Building the Kantorovich potential of five electrons on 10 sites of a honeycomb lattice

A finite lattice model has five electrons, at most one per site. Along two unit vectors at 60°, the sites are A (1,0), B (2,0), C (0,1), D (2,1), E (3,1), F (0,2), G (1,2), H (3,2), J (1,3), K (2,3):

   A B
  C   D E
   F G   H
      J K

The softened Coulomb pair energy 120/√(r² + 1) is rounded to w = 85, 60, 54, 42, 38, 33, 32 at squared distances r² = 1, 3, 4, 7, 9, 12, 13. The mean occupations are ρ = A 0.9, B 0.7, C 0.9, D 0.4, E 0.2, F 0.7, G 0.5, H 0.2, J 0.3, K 0.2. A plan is a mixture of configurations (lists of occupied sites) with these means, and V is the least mean repulsion of any plan. No quantum state with these occupations has less.

The pair energies are
   B  C  D  E  F  G  H  J  K
A 85 85 60 42 60 54 33 38 32
B    60 85 60 54 60 42 42 38
C       54 38 85 60 32 42 33
D          85 60 85 60 60 54
E             42 60 85 54 60
F                85 38 60 42
G                   54 85 60
H                      60 85
J                         85

Given any potential u on the sites, call a configuration's repulsion minus its sum of u its net energy. If c is the lowest of the 252 net energies, averaging gives V ≥ c + Σ u_i ρ_i. Start from the potential of ρ less the one unit of charge nearest the site (its own first), rounded: u = A 253, B 247, C 254, D 253, E 190, F 252, G 256, H 160, J 190, K 160. The lowest is ACDFK, with c = 565 − 253 − 254 − 253 − 252 − 160 = −607, so V ≥ −607 + 1193.8 = 586.8.

If every lowest configuration has at most k electrons in a set S, but ρ(S) > k, raising u on S by δ gains δ(ρ(S) − k), until a fuller configuration ties. Each step scans many sets for an S with a large gain. It lists the configurations that are lowest, then one that ties with them soonest and its present net energy.
1. S = ABCDEFGJ has ρ = 4.6 but gets 4 from ACDFK. ACDFJ has 5 there, at 604 − 253 − 254 − 253 − 252 − 190 = −598, so δ = 9. Now u = (262, 256, 263, 262, 199, 261, 265, 160, 199, 160), c = −643, V ≥ 592.2.
2. S = ABCF has ρ = 3.2 but gets 3 from ACDFJ, ACDFK. ABCEF has 4 there, at 611 − 262 − 256 − 263 − 199 − 261 = −630, so δ = 13. Now u = (275, 269, 276, 262, 199, 274, 265, 160, 199, 160), c = −682, V ≥ 594.8.
3. S = BDG has ρ = 1.6 but gets 1 from ABCEF, ABCFJ, ACDFJ, ACDFK. ABCEG has 2 there, at 604 − 275 − 269 − 276 − 199 − 265 = −680, so δ = 2. Now u = (275, 271, 276, 264, 199, 274, 267, 160, 199, 160), c = −684, V ≥ 596.
4. S = ABCDFG has ρ = 4.1 but gets 4 from ABCEF, ABCEG, ABCFJ, ABCGH, ABEFG, ACDFJ, ACDFK. ABCFG has 5 there, at 688 − 275 − 271 − 276 − 274 − 267 = −675, so δ = 9. Now u = (284, 280, 285, 273, 199, 283, 276, 160, 199, 160), c = −720, V ≥ 596.9.
5. S = BD has ρ = 1.1 but gets 1 from ABCEF, ABCEG, ABCFG, ABCFJ, ABCGH, ABEFG, ACDFJ, ACDFK. BCDFJ has 2 there, at 602 − 280 − 285 − 273 − 283 − 199 = −718, so δ = 2. Now u = (284, 282, 285, 275, 199, 283, 276, 160, 199, 160), c = −722, V ≥ 597.1.

The lowest configurations can now be mixed into ρ, and such a plan attains the bound:
probability | configuration | repulsion | sum of u
0.2 | ABCGH | 85 + 85 + 54 + 33 + 60 + 60 + 42 + 60 + 32 + 54 = 565 | 1287
0.2 | ACDFK | 85 + 60 + 60 + 32 + 54 + 85 + 33 + 60 + 54 + 42 = 565 | 1287
0.1 | ABCEG | 85 + 85 + 42 + 54 + 60 + 60 + 60 + 38 + 60 + 60 = 604 | 1326
0.1 | ABCFG | 85 + 85 + 60 + 54 + 60 + 54 + 60 + 85 + 60 + 85 = 688 | 1410
0.1 | ABCFJ | 85 + 85 + 60 + 38 + 60 + 54 + 42 + 85 + 42 + 60 = 611 | 1333
0.1 | ABEFG | 85 + 42 + 60 + 54 + 60 + 54 + 60 + 42 + 60 + 85 = 602 | 1324
0.1 | ACDFJ | 85 + 60 + 60 + 38 + 54 + 85 + 42 + 60 + 60 + 60 = 604 | 1326
0.1 | BCDFJ | 60 + 85 + 54 + 42 + 54 + 85 + 42 + 60 + 60 + 60 = 602 | 1324
Hence V = 0.2·565 + 0.2·565 + 0.1·604 + 0.1·688 + 0.1·611 + 0.1·602 + 0.1·604 + 0.1·602 = 597.1, which is 73.51 below the mean field, Σ_{i<j} w_ij ρ_i ρ_j = 670.61. Relative to that 73.51, the gap was 14% initially, 6.7% after step 1, 1.5% after step 3 and 0.27% after step 4.